Density-matrix bounds for the cyclopropenyl radical (C₃H₃) as the C1–C3 bond stretches, (5e, 5o)

The model geometry is Cs, with these bond lengths in Å: C1–C2, C2–C3 1.46; C1–C3 1.32; C1–H1, C3–H3 1.08; C2–H2 1.09. Angles: H2–C2–C1 129°, H1–C1–C2 148°. Dihedrals: C3–C2–C1–H1 178°, H2–C2–C1–C3 about 114°. From there C1–C3 is set to r = 1.2, 1.32, 1.5, 1.6, 1.7, 1.9 and 2 Å, with the other exactly given coordinates fixed. At each point H is the Coulomb Hamiltonian of 5 electrons in the 5 natural orbitals of a ²A′ CASSCF/cc-pVDZ solution, with 8 inner orbitals (5 a′, 3 a″) kept full. The orbitals are instead those of ²A″ at 1.9 and 2 Å. This finite model is defined by its integrals in double precision, and its lower bounds say nothing about the continuum.

Orbitals at 1.32 Å (Cs labels; main atomic weights):
1 (a′): σ(C1–C3); C1/C3 2p 80%, C1/C3 2s 16%
2 (a′): mixed; C1/C3 2p 85%, C2 2p 13%
3 (a′): on C2; C2 2p 69%, C1/C3 2p 13%
4 (a″): mixed; C1/C3 2p 100%
5 (a″): σ*(C1–C3); C1/C3 2p 57%, C1/C3 2s 35%

E(r) is H's lowest doublet eigenvalue, in millihartree (mEh) from −115.198 hartree. The correlation energy will mean its depth below Φ, the high-spin determinant of these orbitals with most weight in that state. How do the lower bounds hold up along this path, and what do they prove about its shape?

Energy bounds are rounded outwards (lower ones down, upper ones up). The gaps and percentages that follow come from the printed numbers.

⟨H⟩ is linear in the one- and two-electron density matrices (the moments), so its minimum under conditions that every state obeys is a lower bound, here certified in interval arithmetic. The minimizing moments are called the optimum. With annihilators a, occupations n = a†a and their total N, ⟨B†B⟩ ≥ 0 for any linear combination B of monomials aa (D), a†a† (Q) or a†a (G). For aaa (T1) or a†aa (T2), the three-electron terms cancel in ⟨B†B + BB†⟩ ≥ 0. With S_z = S = 1/2, the sum rules are ⟨X(N↑ − 3)⟩ = ⟨X(N↓ − 2)⟩ = ⟨XS₊⟩ = 0 for X = 1 or a†a.

Full CI gives the trial state Ψ, which is numerically exact, so the gaps below are the lower bounds' own slack.
r | state | natural occupations | weight of Φ | correlation energy | E ≤
1.2 Å | ²A′ | 1.99 1.96 1.00 0.04 0.01 | 0.97 | 45.0 | −29.586
1.32 Å | ²A′ | 1.98 1.94 0.99 0.06 0.02 | 0.96 | 54.2 | −54.471
1.5 Å | ²A′ | 1.96 1.91 0.99 0.10 0.04 | 0.93 | 71.3 | −32.036
1.6 Å | ²A′ | 1.95 1.89 0.98 0.14 0.06 | 0.91 | 82.9 | −6.831
1.7 Å | ²A′ | 1.92 1.85 0.97 0.18 0.08 | 0.87 | 96.5 | 20.568
1.9 Å | ²A″ | 1.87 1.85 0.99 0.15 0.14 | 0.83 | 108 | 15.104
2 Å | ²A″ | 1.87 1.79 0.99 0.21 0.14 | 0.80 | 119 | 20.387

Lower bounds, with each gap as a share of the correlation energy:
r | DQ | DQG | DQG+T1 | DQG+T1+T2
1.2 Å | −118.2 (197%) | −30.495 (2.0%) | −29.881 (0.66%) | −29.592 (0.013%)
1.32 Å | −168.0 (209%) | −55.849 (2.5%) | −54.946 (0.88%) | −54.499 (0.052%)
1.5 Å | −195.8 (230%) | −34.63 (3.6%) | −32.989 (1.3%) | −32.216 (0.25%)
1.6 Å | −205.6 (240%) | −10.66 (4.6%) | −8.233 (1.7%) | −7.209 (0.46%)
1.7 Å | −219 (248%) | 12.75 (8.1%) | 18.32 (2.3%) | 19.792 (0.80%)
1.9 Å | −258 (253%) | 6.18 (8.3%) | 12.98 (2.0%) | 14.460 (0.60%)
2 Å | −289 (260%) | 10.28 (8.5%) | 17.95 (2.0%) | 19.597 (0.66%)
mean seconds | 0.03 | 0.06 | 0.1 | 0.5

Next is the DQG optimum, uncertified. An eigenvalue is the least value of a condition's mean square over B with coefficients of norm 1 (– if above −10⁻⁵). At 1.7 Å another doublet is so close that the optimum may resemble a mixture of states.
r | DQG gap | largest difference from Ψ's occupations | T1 eigenvalue | T2 eigenvalue | gap closed by T1
1.2 Å | 0.909 | 0.0028 | −0.0011 | −0.0018 | 68%
1.32 Å | 1.378 | 0.0050 | −0.0018 | −0.0029 | 66%
1.5 Å | 2.594 | 0.013 | −0.0045 | −0.0072 | 63%
1.6 Å | 3.829 | 0.027 | −0.0075 | −0.012 | 63%
1.7 Å | 7.818 | 0.27 | −0.017 | −0.021 | 71%
1.9 Å | 8.924 | 0.022 | −0.020 | −0.032 | 76%
2 Å | 10.107 | 0.026 | −0.027 | −0.037 | 76%

At 1.32 Å, Ψ has the leading weights |22100⟩ 0.958, |20120⟩ 0.020, |11111⟩ 0.0099 (digits are occupations of that point's natural orbitals, in order). The DQG optimum violates T2, for example on orbitals 1 [σ(C1–C3)], 4 [mixed] and 5 [σ*(C1–C3)]. Take B₁ = a†₄↑a₄↓a₁↓ and B₂ = a†₅↑a₅↓a₁↓ (braces are anticommutators).
rounded mean of | Ψ | DQG
{B₁†, B₁} = n₁↓(1−n₄↑)n₄↓ + (1−n₁↓)n₄↑(1−n₄↓) = n₄↑ − n₁↓n₄↑ + n₁↓n₄↓ − n₄↑n₄↓ | 0.0073 | 0.0082
{B₂†, B₂} = n₁↓(1−n₅↑)n₅↓ + (1−n₁↓)n₅↑(1−n₅↓) | 0.0012 | 0.0003
{B₁†, B₂} = [n₁↓ + (1−n₁↓)]a†₄↓a†₅↑a₅↓a₄↑ = a†₄↓a†₅↑a₅↓a₄↑ | −0.0029 | −0.0036
In the last column the cross term's size exceeds the Cauchy–Schwarz limit √(0.0082×0.0003) = 0.0016. For B = B₁ + 2B₂, ⟨B†B + BB†⟩ = 0.0082 + 4×0.0003 − 4×0.0036 = −0.0050, against 0.0005 in Ψ. Alone, this 2×2 block gives E ≥ −55.793, closing 4.1% of the gap.

That optimum also violates T1, for example on orbitals 1 [σ(C1–C3)], 2 [mixed] and 5 [σ*(C1–C3)]. Take B₁ = a₅↑a₂↑a₁↓ and B₂ = a₅↑a₂↓a₁↑.
rounded mean of | Ψ | DQG
{B₁†, B₁} = n₁↓n₂↑n₅↑ + (1−n₁↓)(1−n₂↑)(1−n₅↑) = 1 − n₁↓ − n₂↑ − n₅↑ + n₁↓n₂↑ + n₁↓n₅↑ + n₂↑n₅↑ | 0.0069 | 0.0067
{B₂†, B₂} = n₁↑n₂↓n₅↑ + (1−n₁↑)(1−n₂↓)(1−n₅↑) | 0.0013 | 0.0003
{B₁†, B₂} = [n₅↑ + (1−n₅↑)]a†₁↓a†₂↑a₂↓a₁↑ = a†₁↓a†₂↑a₂↓a₁↑ | −0.0025 | −0.0029
In the last column the cross term's size exceeds the Cauchy–Schwarz limit √(0.0067×0.0003) = 0.0014. For B = B₁ + 2B₂, ⟨B†B + BB†⟩ = 0.0067 + 4×0.0003 − 4×0.0029 = −0.0037, against 0.0021 in Ψ. Alone, this 2×2 block gives E ≥ −55.836, closing 0.9% of the gap.

At 1.7 Å, Ψ has the leading weights |22100⟩ 0.873, |20120⟩ 0.043, |21020⟩ 0.027. The DQG optimum violates T1, for example on orbitals 1 [σ(C1–C3)] and 2, 3 [mixed]. Take B₁ = a₃↓a₂↑a₁↓ and B₂ = a₃↓a₃↑a₁↓.
rounded mean of | Ψ | DQG
{B₁†, B₁} = n₁↓n₂↑n₃↓ + (1−n₁↓)(1−n₂↑)(1−n₃↓) = 1 − n₁↓ − n₂↑ − n₃↓ + n₁↓n₂↑ + n₁↓n₃↓ + n₂↑n₃↓ | 0.016 | 0.063
{B₂†, B₂} = n₁↓n₃↑n₃↓ + (1−n₁↓)(1−n₃↑)(1−n₃↓) | 0.011 | −0.002
{B₁†, B₂} = [n₁↓n₃↓ − (1−n₁↓)(1−n₃↓)]a†₂↑a₃↑ = −(1 − n₁↓ − n₃↓)a†₂↑a₃↑ | −0.009 | −0.022
The last column's −0.002 for B₂ is already impossible, and the cross term makes it worse. For B = B₁ + 2B₂, ⟨B†B + BB†⟩ = 0.063 − 4×0.002 − 4×0.022 = −0.033, against 0.024 in Ψ. Alone, this 2×2 block, the better of two tried, gives E ≥ 12.88, closing 1.7% of the gap.

At 2 Å, where the DQG gap is largest in mEh, Ψ has the leading weights |22100⟩ 0.802, |20120⟩ 0.074, |12101⟩ 0.045. The DQG optimum violates T1, for example on orbitals 1, 3, 5 [mixed]. Take B₁ = a₅↓a₅↑a₃↓ and B₂ = a₃↓a₁↓a₁↑.
rounded mean of | Ψ | DQG
{B₁†, B₁} = n₃↓n₅↑n₅↓ + (1−n₃↓)(1−n₅↑)(1−n₅↓) = 1 − n₃↓ − n₅↑ − n₅↓ + n₃↓n₅↑ + n₃↓n₅↓ + n₅↑n₅↓ | 0.877 | 0.899
{B₂†, B₂} = n₁↑n₁↓n₃↓ + (1−n₁↑)(1−n₁↓)(1−n₃↓) | 0.033 | 0.029
{B₁†, B₂} = [n₃↓ + (1−n₃↓)]a†₅↑a†₅↓a₁↓a₁↑ = a†₅↑a†₅↓a₁↓a₁↑ | −0.165 | −0.190
In the last column the cross term's size exceeds the Cauchy–Schwarz limit √(0.899×0.029) = 0.161. For B = B₁ + 4B₂, ⟨B†B + BB†⟩ = 0.899 + 16×0.029 − 8×0.190 = −0.157, against 0.085 in Ψ. Alone, this 2×2 block gives E ≥ 10.46, closing 1.8% of the gap.

That optimum also violates T2, for example on orbitals 1, 3, 5 [mixed]. Take B₁ = a†₁↑a₅↓a₃↓ and B₂ = a†₅↑a₃↓a₁↓.
rounded mean of | Ψ | DQG
{B₁†, B₁} = (1−n₁↑)n₃↓n₅↓ + n₁↑(1−n₃↓)(1−n₅↓) = n₁↑ − n₁↑n₃↓ − n₁↑n₅↓ + n₃↓n₅↓ | 0.889 | 0.912
{B₂†, B₂} = n₁↓n₃↓(1−n₅↑) + (1−n₁↓)(1−n₃↓)n₅↑ | 0.037 | 0.028
{B₁†, B₂} = [n₃↓ + (1−n₃↓)]a†₅↑a†₅↓a₁↓a₁↑ = a†₅↑a†₅↓a₁↓a₁↑ | −0.165 | −0.190
In the last column the cross term's size exceeds the Cauchy–Schwarz limit √(0.912×0.028) = 0.160. For B = B₁ + 4B₂, ⟨B†B + BB†⟩ = 0.912 + 16×0.028 − 8×0.190 = −0.160, against 0.161 in Ψ. Alone, this 2×2 block gives E ≥ 10.40, closing 1.2% of the gap.

One point's lower bound and another's upper bound enclose E(2 Å) − E(1.32 Å), which the trial energies put at 74.858.
conditions | at least | at most | width over that
DQG | 10.28 − (−54.471) = 64.751 | 20.387 − (−55.849) = 76.236 | 15%
DQG+T1 | 17.95 − (−54.471) = 72.421 | 20.387 − (−54.946) = 75.333 | 3.9%
DQG+T1+T2 | 19.597 − (−54.471) = 74.068 | 20.387 − (−54.499) = 74.886 | 1.1%
DQG proves that 1.32 Å is the lowest of these points in this orbital space, whereas DQ cannot rule out 1.2 Å, 1.5 Å, 1.6 Å, 1.7 Å, 1.9 Å or 2 Å.